Lower bounds from smaller clusters, for an exciton on a neutral donor with hole mass 10 and electron masses 2 and 1

Four point charges move in continuous three-dimensional space, with H = Σ pᵢ²/2mᵢ + Σᵢ<ⱼ qᵢqⱼ/rᵢⱼ and ħ = 1. Particles 1 to 4 have charges +1, +1, −1, −1 and masses ∞, 10, 2, 1. E is the bottom of the spectrum. Labels such as 13 name groups of particles. Bound E by splitting H.

Bounds are rounded outwards (lower ones down, upper ones up). Gaps, and percentages of them, come from the printed numbers.

If H is split into pieces, E is at least the sum of their ground energies. An attraction −g/r with kinetic energy νk²/2, where the momentum k is conjugate to the separation, has the ground energy −g²/(2ν). An isolated pair has ν = 1/mᵢ + 1/mⱼ:
attracting pairs | g | ν | energy alone
13 | 1 | 0.5 | −1
14 | 1 | 1 | −0.5
23 | 1 | 0.6 | −5/6
24 | 1 | 1.1 | −5/11

Drop the repulsions (12, 34) and divide each particle's kinetic energy equally among its attractions. Rounded down, the pairs get ν₁₃ = 0.25; ν₁₄ = 0.5; ν₂₃ = 0.3; ν₂₄ = 0.55, so E ≥ −½[1/0.25 + 1/0.5 + 1/0.3 + 1/0.55] ≥ −5.5758. Better, particle 2 gives all to 23; 3 gives 0.6 to 13 and 0.4 to 23; 4 gives 0.5 to 14 and 0.5 to 24. Then ν₁₃ = ν₂₃ = 0.3; ν₁₄ = ν₂₄ = 0.5, and E ≥ −½[2 × 1/0.3 + 2 × 1/0.5] ≥ −5.3334.

Any combination Σcₙpₙ with cⱼ − cᵢ = 1 (and c₁ = 0) is conjugate to the separation of i and j. A semidefinite program picks
k₁₃ = 0.244p₂ + p₃ + 0.097p₄, ν₁₃ = 0.35
k₁₄ = 0.094p₂ + 0.037p₃ + p₄, ν₁₄ = 0.571
k₂₃ = −0.387p₂ + 0.613p₃ − 0.125p₄, ν₂₃ = 0.388
k₂₄ = −0.163p₂ − 0.051p₃ + 0.837p₄, ν₂₄ = 0.594
To three decimals, Σνk² is 0.1p₂² + 0.498p₃² + 0.996p₄² + 0.001p₂·p₃ − 0.001p₂·p₄, and twice the kinetic energy is 0.1p₂² + 0.5p₃² + p₄². Unrounded, the latter minus the former is positive semidefinite. So E ≥ −½[1/0.35 + 1/0.571 + 1/0.388 + 1/0.594] ≥ −4.4347.

A triple can also keep part of a repulsion. Each takes a positive part of the kinetic form, which fixes its three ν (rounded here, with their shares of the isolated values; the rest of each is spent in triples that lack that pair). Its energy is at least inf (hφ)/φ for its Hamiltonian h and any φ > 0 (Barta). Here log φ is a polynomial of 255 terms in compactified distances, and Bernstein expansions verify the infimum. With optimized shares:
134: potential −0.41/r₁₃ − 0.58/r₁₄ + 0.53/r₃₄, with ν₁₃ = 0.1741 (35%), ν₁₄ = 0.3376 (34%), ν₃₄ = 0.3686 (25%). Its pair 14 alone would have −0.4982, and the triple is above −0.50245.
234: potential −0.35/r₂₃ − 0.52/r₂₄ + 0.47/r₃₄, with ν₂₃ = 0.1665 (28%), ν₂₄ = 0.3452 (31%), ν₃₄ = 0.1262 (8.4%). Its pair 24 alone would have −0.3917, and the triple is above −0.39656.
123: potential −0.59/r₁₃ − 0.65/r₂₃ + 0.73/r₁₂, with ν₁₃ = 0.2964 (59%), ν₂₃ = 0.3535 (59%), ν₁₂ = 0.0057 (5.7%). Its pair 23 alone would have −0.5976, and the triple is above −0.60984.
124: potential −0.42/r₁₄ − 0.48/r₂₄ + 0.27/r₁₂, with ν₁₄ = 0.5058 (51%), ν₂₄ = 0.5315 (48%), ν₁₂ = 0.0003 (0.30%). Its pair 24 alone would have −0.2167, and the triple is above −0.33742.
So E ≥ −0.50245 − 0.39656 − 0.60984 − 0.33742 ≥ −1.8463.

Alternatively, keep all six forces. At each distance R of its nuclei, a hydrogen molecule's electrons lie above the clamped curve W(R), which includes 1/R and is bounded below separately. Let −ε(s) be the resulting lower bound on the nuclear motion sk²/2 + W, so that ε(0) = 1.1746. Let 3 and 4 play the molecule's electrons, with an inverse mass of at least a = 0.5, and keep only the relative motion of 1 and 2, whose inverse masses, rounded down, add up to ν = 0.1. Scaling gives s = ν/a ≥ 0.2, and E ≥ −ε/a = −1.0610/0.5 ≥ −2.1220.

From above, 200 correlated Gaussians give E ≤ −1.5259, in ball arithmetic. Relative to that energy:
pieces | E ≥ | gap | seconds
pairs, equal shares | −5.5758 | 265% | –
pairs, tuned shares | −5.3334 | 250% | –
pairs, mixed momenta | −4.4347 | 191% | 0.03
triples | −1.8463 | 21% | 91
one hydrogen molecule | −2.1220 | 39% | –
Thus −1.8463 ≤ E ≤ −1.5259, from the row for triples. Triples close 89% of the gap that pairs leave.

The rest is uncertified. The triples' own trial energies add up to −1.8283, so up to about 5.6% of their gap comes from bounding them, and the rest from the splitting. With the repulsions dropped, the best triples would give about −4.24. In the Gaussian state the repulsion is 0.806 (12) and 0.645 (34), or 50% of the pairs' gap of 2.9088. Each triple's mean in that state exceeds its bound. The last column is the loss, relative to |E|, of the best splitting without that triple and its copies.
triple | mean | excess, over all copies | loss without it
134 | −0.39717 | 0.10528 | 17%
234 | −0.26952 | 0.12704 | 15%
123 | −0.57221 | 0.03763 | 63%
124 | −0.28704 | 0.05038 | 16%

The relaxations' optimal ⟨1/r⟩, beside the Gaussian state's:
pairs | coupling | pairs' optimum | triples' optimum | Gaussians
12 | +1 | dropped | 0.71 | 0.806
13 | −1 | 2.86 | 1.6 | 1.70
14 | −1 | 1.75 | 0.93 | 0.802
23 | −1 | 2.58 | 1.2 | 1.13
24 | −1 | 1.68 | 0.97 | 0.862
34 | +1 | dropped | 0.34 | 0.645